Combining N-representability conditions on a budget: 5 electrons in 5 orbitals of the radical [CH2]C=N[SiH3]

The radical C₂H₆NSi (SMILES [CH2]C=N[SiH3], with its heavy atoms numbered from the left). Bond lengths in Å: C1–C2 1.37; C2–N 1.30; C2–H7 1.10. We keep 5 electrons in 5 localized ROHF/6-31G* orbitals of the doublet, and freeze the other 34. Filled in the mean field: 1 = σ(C2–H7), 2 = π(C2–N). Half filled: 3 = p(C1) − p(N). Empty: 4 = π*(C1–C2–N), 5 = σ*(C2–H7).

H = Σ h_pq E_pq + ½ Σ (pq|rs)(E_pq E_rs − δ_qr E_ps), where E_pq = a_p†a_q + b_p†b_q, and a and b annihilate up and down electrons. Our bounds are for this finite model, defined by these rounded integrals, with h_pq = h_qp, (pq|rs) = (qp|rs) = (rs|pq) and all others zero. All energies are in millihartree.
h11 = −2385, h22 = −1911, h33 = −1483, h44 = −1609, h55 = −1474, h15 = −188, h23 = −28, h24 = 212, h34 = 136
(11|11) = 705, (11|22) = 357, (11|33) = 273, (11|44) = 416, (11|55) = 645, (22|22) = 456, (22|33) = 324, (22|44) = 446, (22|55) = 363, (33|33) = 438, (33|44) = 360, (33|55) = 276, (44|44) = 486, (44|55) = 420, (55|55) = 642
(12|12) = 14, (13|13) = 1, (14|14) = 28, (15|15) = 157, (23|23) = 72, (24|24) = 110, (25|25) = 10, (34|34) = 80, (35|35) = 1, (45|45) = 21
(11|15) = 11, (11|23) = 16, (11|24) = −106, (11|34) = −28, (22|15) = 72, (22|23) = −52, (22|24) = 1, (22|34) = −67, (33|15) = 42, (33|23) = 51, (33|24) = 11, (33|34) = 62, (44|15) = 96, (44|23) = −12, (44|24) = −42, (44|34) = −39, (55|15) = 3, (55|23) = 13, (55|24) = −100, (55|34) = −30
(12|13) = 3, (12|14) = −19, (12|25) = 10, (12|35) = 2, (12|45) = −15, (13|14) = −4, (13|25) = 2, (13|35) = 1, (13|45) = −3, (14|25) = −14, (14|35) = −3, (14|45) = 22, (15|23) = 5, (15|24) = −37, (15|34) = −10, (23|24) = −50, (23|34) = 63, (24|34) = −16, (25|35) = 2, (25|45) = −13, (35|45) = −3

What is the best lower bound on the energy E of the lowest doublet that we can find, if the conditions that we add to P, Q and G may cost 600 in all? The variational 2-RDM (two-electron reduced density matrix) lower bound, or bootstrap, is a semidefinite program. Its unknowns are the one- and two-body moments (expectation values), and it minimizes ⟨H⟩ under conditions that the true state meets. The moments that it finds, the minimizer, need not be those of any state. They can be taken real, and averaged over spin rotations and the changes of orbitals' signs that leave H unchanged. For an open shell, averaging over rotations makes the program smaller but the bound weaker. We start with the sum rules ⟨N⟩ = 5, ⟨E_pq N⟩ = 5⟨E_pq⟩ and ⟨S²⟩ = ¾, and with ⟨O†O⟩ ≥ 0 for every O that removes two electrons (the P condition), adds two (Q) or moves one (G).

For orbital 1, say, α1 = a1†a1, β1 = b1†b1, α1′ = 1 − α1, n1 = E11, m1 = 2 − n1, q1 = n1 − 1, S1 is its spin, and z1, s1 and d1 project on zero, single and double occupation. A configuration lists the number of electrons in each orbital. The upper bound comes from a truncated configuration-interaction (CI) trial state, here CI in the configurations 22100, 21110, 20120, 21200, 02102, 20210, 11111, 22010, 01112, 02120, 00122 and 12011, at −6443.596. Its main configurations, with their weights rounded down, are 22100 91.9%, 21110 3.8%, 20120 1.7%, 21200 1.1%, 02102 0.67%, 20210 0.40%. We build several such states with the help of full CI, which is affordable here, and pick one with a small error. Full CI also guides the search, by showing how much is left to gain. Numbers are computed in floating point unless they are called proved. Proved bounds are rounded outwards. Unproved energies and gains can be off by 1 in their last digit, as we round them so that they add up. Working uses the printed numbers, an expectation value given without working uses the unrounded moments, and a 0 may be a small number rounded.

P, Q and G give −6449.446, which leaves a gap of 5.850. We show a few of the moments, rounded, in units of 10⁻⁴. We mostly pick ones that differ a lot from the trial state's, or that a test below depends on.
moment | meaning | trial state | minimizer
d5 | σ*(C2–H7) doubly occupied | 72 | 95
z1 | σ(C2–H7) empty | 74 | 99
m1n5 | holes in σ(C2–H7) times electrons in σ*(C2–H7) | 304 | 396
S1·S3 | spin correlation of σ(C2–H7) and orbital 3 | −3 | 44
S3·S5 | spin correlation of orbital 3 and σ*(C2–H7) | −1 | 49
E42² | a pair from π(C2–N) to π*(C1–C2–N) | −2544 | −2852
E41E52 | electrons from σ(C2–H7) to π*(C1–C2–N) and from π(C2–N) to σ*(C2–H7) | 161 | 478
Against the trial state, the minimizer changes the terms of H that move no electrons by +7.34. Among the others, it saves most on moving a pair from π(C2–N) to π*(C1–C2–N) (−3.39), then two electrons from σ(C2–H7) and π(C2–N) to π*(C1–C2–N) and σ*(C2–H7) (−3.22), then a pair from σ(C2–H7) to σ*(C2–H7) (−2.17).

Erdahl's T1 condition is ⟨O†O + OO†⟩ ≥ 0 for any sum O of products of three annihilators. The three-body terms cancel. T2 is like T1, but for products of a creator followed by two annihilators. The negative eigenvalues of the whole T1 matrix, over spin orbitals, add up to −904 in those units, with most weight on products of the orbitals 234 (24%), 135 (15%), 145 (12%) and 134 (6%). Those of T2 add up to −3778, led by 4†34 (9%), 2†23 (7%), 3†24 (6%) and 4†24 (6%).

To find the numbered tests, we scan thousands of simple inequalities at the minimizer, and pick a few that it breaks, favouring short ones with a large estimated gain.

(1) W = S1·S5 − 3 S3·S5 vanishes unless σ*(C2–H7) has an unpaired electron. If only orbital 1 has one too, W ≥ −¾, and if only 3 has, W ≥ −¾. If both have, W is −½ in the quartet and ½ ± ½√13 in the doublets. So, rounding down, W ≥ −(11/8) s5.
⟨(11/8) s5 + S1·S5 − 3 S3·S5⟩ = (11/8)(13) + (−6) − 3(49) ≈ −135, which is impossible. The trial state gives 20.

(2) An odd number of electrons in σ(C2–H7), orbital 3 and σ*(C2–H7) leaves a net spin. With Y = m1 − q3 − n5 and T = S1 − S3 + S5, Y + 2Tz is odd, so its square is at least 1, and averaging over rotations gives 3Y² + 4T² ≥ 3.
⟨Y²⟩ = ⟨1 + m1 + n5 + 2 z1 − s3 + 2 d5 − 2 m1q3 − 2 m1n5 + 2 q3n5⟩ = 10000 + 205 + 204 + 2(99) − 9806 + 2(95) − 2(4) − 2(396) + 2(−5) = 181
⟨T²⟩ = ⟨¾ s1 + ¾ s3 + ¾ s5 − 2 S1·S3 + 2 S1·S5 − 2 S3·S5⟩ = ¾(7) + ¾(9806) + ¾(13) − 2(44) + 2(−6) − 2(49) = 7171.5
⟨3Y² + 4T² − 3⟩ = 3(181) + 4(7171.5) − 30000 = −771, which is impossible. The trial state gives 115.

(3) The spin of orbital 3 can couple to σ(C2–H7) only while that holds one electron, and S1·S3 is −¾ in a singlet and ¼ in a triplet. So S1·S3 ≤ ¼ s1.
⟨¼ s1 − S1·S3⟩ = ¼(7) − 44 ≈ −42, which is impossible. The trial state gives 7.3.

(4) W = S4·S5 − 2 S3·S5 vanishes unless σ*(C2–H7) has an unpaired electron. If only orbital 4 has one too, W ≥ −¾, and if only 3 has, W ≥ −½. If both have, W is −¼ in the quartet and ¼ ± ½√7 in the doublets. So, rounding down, W ≥ −(9/8) s5.
⟨(9/8) s5 + S4·S5 − 2 S3·S5⟩ = (9/8)(13) + (−25) − 2(49) ≈ −108, which is impossible. The trial state gives 9.4.

T2′ extends T2 by letting each of its two squares add its own single annihilators, on any of the same orbitals, to O. Braces limit O to some orbitals. Three sets in braces give the orbitals for each of O's three factors. Doublet or quartet limits O to that spin. We can ask that a few orbitals have a positive reduced density matrix, with only the electron numbers and spins that the other orbitals can complete. Its higher moments are new unknowns, shared with any other condition on those orbitals.
A condition's cost is its number of Lagrange multipliers: one for an equation or inequality, and r(r + 1)/2 for each spin block with r rows, which makes 1000 for P, Q and G. Its least eigenvalue is that of its matrix at the current minimizer, in the moments' units, with a row for each distinct product of operators. Its gain is the rise in the bound when we add it and solve again. A density matrix has a row for each allowed state. Higher moments are chosen to make the least eigenvalue as large as possible, even where kept conditions share them.
These are the candidates, each tried on its own. Some come from the tests. The others are of types drawn at random, with any orbitals picked from many choices for a large estimated gain, at this minimizer or at the one with another candidate added.
condition | cost | least eigenvalue | gain
(a) (3) for every choice of orbitals | 20 | – | 0.688
(b) quartet T2 on {1,4,5} | 45 | −15 | 0.241
(c) T2′ on {3,5} | 81 | −60 | 0.216
(d) density matrix of {1,3,5} | 103 | −6.2 | 0.489
(e) density matrix of {2,3,4} | 103 | −7.1 | 2.324
(f) T1 on {1}{2,3,4,5}{2,3,4,5} | 157 | −66 | 1.136
(g) quartet T2 on {1,2,3,4} | 300 | −69 | 1.226
(h) quartet T2 on {1,2,4,5} | 300 | −21 | 0.841

Do the gains add? We try some pairs.
conditions | cost | sum of their gains | gain together
(a) and (b) | 65 | 0.929 | 0.919
(a) and (e) | 123 | 3.012 | 2.595
(a) and (g) | 320 | 1.914 | 1.242
(b) and (g) | 345 | 1.467 | 1.504
(c) and (e) | 184 | 2.540 | 2.344
(c) and (g) | 381 | 1.442 | 1.231
(c) and (h) | 381 | 1.057 | 0.957
(d) and (f) | 260 | 1.625 | 1.230
(e) and (h) | 403 | 3.165 | 3.424
(f) and (g) | 457 | 2.362 | 1.761
(f) and (h) | 457 | 1.977 | 1.932
(g) and (h) | 600 | 2.067 | 2.099
Of these pairs, (a) and (g) overlap most, by 0.672. (e) and (h) help each other most, by 0.259.

These are all the combinations that fit the budget and leave no room for another candidate.
conditions | cost | sum of their gains | gain together
(a), (b), (c), (d), (e) and (f) | 509 | 5.094 | 3.465
(a), (b), (c), (d) and (g) | 549 | 2.860 | 1.624
(a), (b), (c), (d) and (h) | 549 | 2.475 | 1.601
(a), (b), (c), (e) and (g) | 549 | 4.695 | 2.924
(a), (b), (c), (e) and (h) | 549 | 4.310 | 3.522
(a), (b), (d), (e) and (g) | 571 | 4.968 | 3.088
(a), (b), (d), (e) and (h) | 571 | 4.583 | 3.602
(a), (b), (f) and (g) | 522 | 3.291 | 2.063
(a), (b), (f) and (h) | 522 | 2.906 | 1.974
(a), (c), (f) and (g) | 558 | 3.266 | 1.761
(a), (c), (f) and (h) | 558 | 2.881 | 1.974
(a), (d), (f) and (g) | 580 | 3.539 | 1.918
(a), (d), (f) and (h) | 580 | 3.154 | 2.009
(a), (e), (f) and (g) | 580 | 5.374 | 3.215
(a), (e), (f) and (h) | 580 | 4.989 | 4.209
(b), (c), (f) and (g) | 583 | 2.819 | 2.063
(b), (c), (f) and (h) | 583 | 2.434 | 1.932
(c), (d), (e) and (g) | 587 | 4.255 | 2.653
(c), (d), (e) and (h) | 587 | 3.870 | 3.566
(g) and (h) | 600 | 2.067 | 2.099
We keep (a), (e), (f) and (h). Adding up the separate gains would have chosen (a), (e), (f) and (g), and lost 0.994.

The gap is now 1.641. What is still wrong with the minimizer? The unit is now 10⁻⁵.
moment | meaning | trial state | minimizer
d5 | σ*(C2–H7) doubly occupied | 716 | 783
m1m2 | holes in σ(C2–H7) times holes in π(C2–N) | 277 | 1249
m2n5 | holes in π(C2–N) times electrons in σ*(C2–H7) | 277 | 1176
E21E54 | electrons from σ(C2–H7) to π(C2–N) and from π*(C1–C2–N) to σ*(C2–H7) | 1594 | 2284
E41E52 | electrons from σ(C2–H7) to π*(C1–C2–N) and from π(C2–N) to σ*(C2–H7) | 1614 | 5164
Against the trial state, the minimizer changes the terms of H that move no electrons by +2.87. Among the others, it saves most on moving two electrons from σ(C2–H7) and π(C2–N) to π*(C1–C2–N) and σ*(C2–H7) (−1.36), then a pair from σ(C2–H7) to σ*(C2–H7) (−0.63), then an electron from orbital 3 to π*(C1–C2–N) (−0.42).

The negative eigenvalues of T1 add up to −1203, led by 125 (19%), 234 (12%), 245 (11%) and 145 (10%). Those of T2 add up to −5805, led by 5†15 (11%), 1†15 (7%), 2†15 (5%) and 4†15 (4%).

(5) This tests the amplitude for moving two electrons from σ(C2–H7) and π*(C1–C2–N) to π(C2–N) and σ*(C2–H7) with the T2 operators u = b5†a1a5, v = b4†a2a5 and w = b3†a3a5, writing (u,v) for ⟨u†v + vu†⟩.
(u,u) = ⟨α1α5β5′ + α1′α5′β5⟩ = ⟨½ n5 − d5 + ⅔ S1·S5⟩ = ½(1797) − 783 + ⅔(−18) = 103.5
(v,v) = ⟨α2β4′α5 + α2′β4α5′⟩ = ⟨½ n5 + ¼ m2n4 − ¼ m2n5 − ¼ n4n5 + ⅓ S2·S4 + ⅓ S2·S5 + ⅓ S4·S5⟩ = ½(1797) + ¼(12121) − ¼(1176) − ¼(935) + ⅓(901) + ⅓(49) + ⅓(−154) ≈ 3666
(w,w) = ⟨α3β3′α5 + α3′β3α5′⟩ = ⟨½ s3 + ⅔ S3·S5⟩ = ½(98185) + ⅔(0) = 49092.5
(u,v) = ⟨−a2†b5†b4a1⟩ = ⟨−⅓ E21E54 − ⅙ E51E24⟩ = −⅓(2284) − ⅙(−1361) = −534.5
(u,w) = ⟨−a3†b5†b3a1⟩ = ⟨−⅙ E51 − ⅙ E51q3 − ⅓ E31E53⟩ = −⅙(−463) − ⅙(31) − ⅓(−203) ≈ 140
(v,w) = ⟨−a3†b4†b3a2⟩ = ⟨−⅙ E42 − ⅙ E42q3 − ⅓ E32E43⟩ = −⅙(−1403) − ⅙(748) − ⅓(−26183) ≈ 8837
For O = 20u + 5v − w, (O,O) = 400(103.5) + 25(3666) + 49092.5 + 200(−534.5) − 40(140) − 10(8837) = −18727.5, which is impossible. The trial state gives 22275.

Leaving out each addition in turn would lose 0.000, 2.235, 0.687 and 0.994. So (3) for every choice of orbitals could now be dropped. For comparison, P, Q and G would leave 0.975 with all of T1 at a cost of 875, or 0.508 with all of T2′ at a cost of 10455.

For the member of the multiplet with Sz = S, which S₊ annihilates, instead of the average over rotations, P, Q and G alone would cost 2795 and leave an energy gap of 2.348.

For the conditions that we kept, the Lagrange multipliers write H as a constant plus terms with nonnegative expectation values (a sum-of-squares certificate, too long to print). Rounding them and the trial state, checking in exact arithmetic and rounding the result outwards proves −6445.237 ≤ E ≤ −6443.595.
Evaluating the certificate in the trial state shows where the remaining gap is, rounded so as to add up: 0.162 in P, 0.092 in Q, 0.546 in G, 0.413 in the density matrix of {2,3,4}, 0.152 in T1 on {1}{2,3,4,5}{2,3,4,5} and 0.276 in quartet T2 on {1,2,4,5}. The other condition has under 0.001. Full CI gives −6444.075, so 0.479 of the gap is the trial state's own error.